Critical couplings of two, three and many bosons with the attraction (1/r + 1)e^(−r)

In the 3D continuum (ħ = 1), N bosons have H = Σ pᵢ²/2 − gΣ v(rᵢⱼ), with v = (1/r + 1)e^(−r). Let g(N) be the infimum of the g at which H takes negative values. Bound g(3), and compare with g(2).

Final and intermediate bounds are rounded outwards (lower ones down, upper ones up), with the terms of ⟨v⟩ rounded down and the closing ranges of g inwards. Gaps come from the printed bounds.

1. Reduction to a pair. Since Σ pᵢ² ≥ Σ (pᵢ − pⱼ)²/N, H is at least 2/N of a sum of two-body Hamiltonians with coupling Ng/2. So g(N) ≥ 2g(2)/N. As v ≥ 0, by Birman and Schwinger 1/g(2) is the largest eigenvalue of the s-wave kernel K = √v(r)·min(r, r′)·√v(r′) on r > 0. No eigenvalue is negative, so the largest lies between tr K²/tr K and √(tr K²) ≤ tr K.

2. The trace. tr K = ∫rv dr = 1 + 1 = 2, so g(2) ≥ 0.5 and g(3) ≥ 2·0.5/3 = 1/3 ≥ 0.333.

3. The trace of the square. tr K² = 2∫vI dr, where I = ∫₀ʳ s²v ds = 3 − (3 + 3r + r²)e^(−r). The 1/r terms give ∫Σ c·e^(−ar)dr/r = −Σ c ln a, as Σc = 0. Collecting equal exponents, tr K² = 2(3 − 17/4 + 3·ln(2)) ≈ 1.6589. So 0.7764 ≤ 1/√(tr K²) ≤ g(2) ≤ tr K/tr K² ≤ 1.206, and g(3) ≥ 2·0.7764/3 ≥ 0.517.

4. Three bosons. In exp(−(1/4)(r₁₂ + r₁₃ + r₂₃)), integrating out the third particle gives r₁₂ the density (r²/7 + r³/14 + r⁴/84)e^(−r), so ⟨v⟩ ≥ 0.03571 + 0.05357 + 0.03125 + 0.00892 = 0.12945. By parts, the kinetic energy for each pair is (1/4)⟨1/r⟩ = 5/56, and ⟨H⟩ < 0 once g⟨v⟩ exceeds it. So g(3) ≤ (5/56)/0.12945 ≤ 0.690.

5. Many bosons. With all in e^(−2r/3), r₁₂ has the density (4r²/27 + 16r³/81 + 64r⁴/729)e^(−4r/3), so ⟨v⟩ ≥ 0.02721 + 0.05442 + 0.05775 + 0.03046 = 0.16984. The relative kinetic energy is (2/9)(N − 1), against gN(N − 1)⟨v⟩/2. So N·g(N) ≤ (4/9)/0.16984 ≤ 2.617, while step 1 gives N·g(N) ≥ 1.5528.

Result: 0.517 ≤ g(3) ≤ 0.690. Relative to the lower bound on g(2), 0.7764, the gaps are 46.0% (trace) and 22.3% (trace of the square). For 0.690 < g < 0.7764, three bind and two don't. For 0.437 < g < 0.517, six have negative energy and three don't. Numerically g(2) ≈ 0.8046 (uncertified).

Second case. N bosons have H = Σ pᵢ²/2 − gΣ v(rᵢⱼ), with v = (1/r + 2)e^(−r).

1. Reduction to a pair. As in the last case.

2. The trace. tr K = ∫rv dr = 1 + 2 = 3, so g(2) ≥ 0.3333 and g(3) ≥ 2·0.3333/3 = 0.2222.

3. The trace of the square. tr K² = 2∫vI dr, where I = ∫₀ʳ s²v ds = 5 − (5 + 5r + 2r²)e^(−r). Collecting equal exponents, tr K² = 2(10 − 23/2 + 5·ln(2)) ≈ 3.9315. So 0.5043 ≤ 1/√(tr K²) ≤ g(2) ≤ tr K/tr K² ≤ 0.7631, and g(3) ≥ 2·0.5043/3 = 0.3362.

4. Three bosons. In exp(−(1/4)(r₁₂ + r₁₃ + r₂₃)), integrating out the third particle gives r₁₂ the density (r²/7 + r³/14 + r⁴/84)e^(−r), so ⟨v⟩ ≥ 0.03571 + 0.08928 + 0.05803 + 0.01785 = 0.20087. By parts, the kinetic energy for each pair is (1/4)⟨1/r⟩ = 5/56, and ⟨H⟩ < 0 once g⟨v⟩ exceeds it. So g(3) ≤ (5/56)/0.20087 ≤ 0.4445.

5. Many bosons. With all in e^(−0.6r), r₁₂ has the density (0.108r² + 0.1296r³ + 0.05184r⁴)e^(−1.2r), so ⟨v⟩ ≥ 0.02231 + 0.06491 + 0.07966 + 0.04828 = 0.21516. The relative kinetic energy is 0.18(N − 1), against gN(N − 1)⟨v⟩/2. So N·g(N) ≤ 0.36/0.21516 ≤ 1.674, while step 1 gives N·g(N) ≥ 1.0086.

Result: 0.3362 ≤ g(3) ≤ 0.4445. Relative to the lower bound on g(2), 0.5043, the gaps are 44.1% (trace) and 21.5% (trace of the square). For 0.4445 < g < 0.5043, three bind and two don't. For 0.3348 < g < 0.3362, five have negative energy and three don't. Numerically g(2) ≈ 0.5202 (uncertified).

Third case. N bosons have H = Σ pᵢ²/2 − gΣ v(rᵢⱼ), with v = (1/r + 3)e^(−r).

1. Reduction to a pair. As in the last case.

2. The trace. tr K = ∫rv dr = 1 + 3 = 4, so g(2) ≥ 0.25 and g(3) ≥ 2·0.25/3 = 1/6 ≥ 0.1666.

3. The trace of the square. tr K² = 2∫vI dr, where I = ∫₀ʳ s²v ds = 7 − (7 + 7r + 3r²)e^(−r). Collecting equal exponents, tr K² = 2(21 − 89/4 + 7·ln(2)) ≈ 7.2041. So 0.3725 ≤ 1/√(tr K²) ≤ g(2) ≤ tr K/tr K² ≤ 0.5553, and g(3) ≥ 2·0.3725/3 = 149/600 ≥ 0.2483.

4. Three bosons. In exp(−0.2(r₁₂ + r₁₃ + r₂₃)), integrating out the third particle gives r₁₂ the density (64r²/875 + 128r³/4375 + 256r⁴/65625)e^(−0.8r), so ⟨v⟩ ≥ 0.02257 + 0.08528 + 0.05239 + 0.01486 = 0.1751. By parts, the kinetic energy for each pair is 0.2⟨1/r⟩ = 2/35, and ⟨H⟩ < 0 once g⟨v⟩ exceeds it. So g(3) ≤ (2/35)/0.1751 ≤ 0.3264.

5. Many bosons. With all in e^(−r/2), r₁₂ has the density (r²/16 + r³/16 + r⁴/48)e^(−r), so ⟨v⟩ ≥ 0.01562 + 0.0625 + 0.07812 + 0.04687 = 0.20311. The relative kinetic energy is (1/8)(N − 1), against gN(N − 1)⟨v⟩/2. So N·g(N) ≤ (1/4)/0.20311 ≤ 1.231, while step 1 gives N·g(N) ≥ 0.745.

Result: 0.2483 ≤ g(3) ≤ 0.3264. Relative to the lower bound on g(2), 0.3725, the gaps are 42.9% (trace) and 21.0% (trace of the square). For 0.3264 < g < 0.3725, three bind and two don't. For 0.2462 < g < 0.2483, five have negative energy and three don't. Numerically g(2) ≈ 0.3834 (uncertified).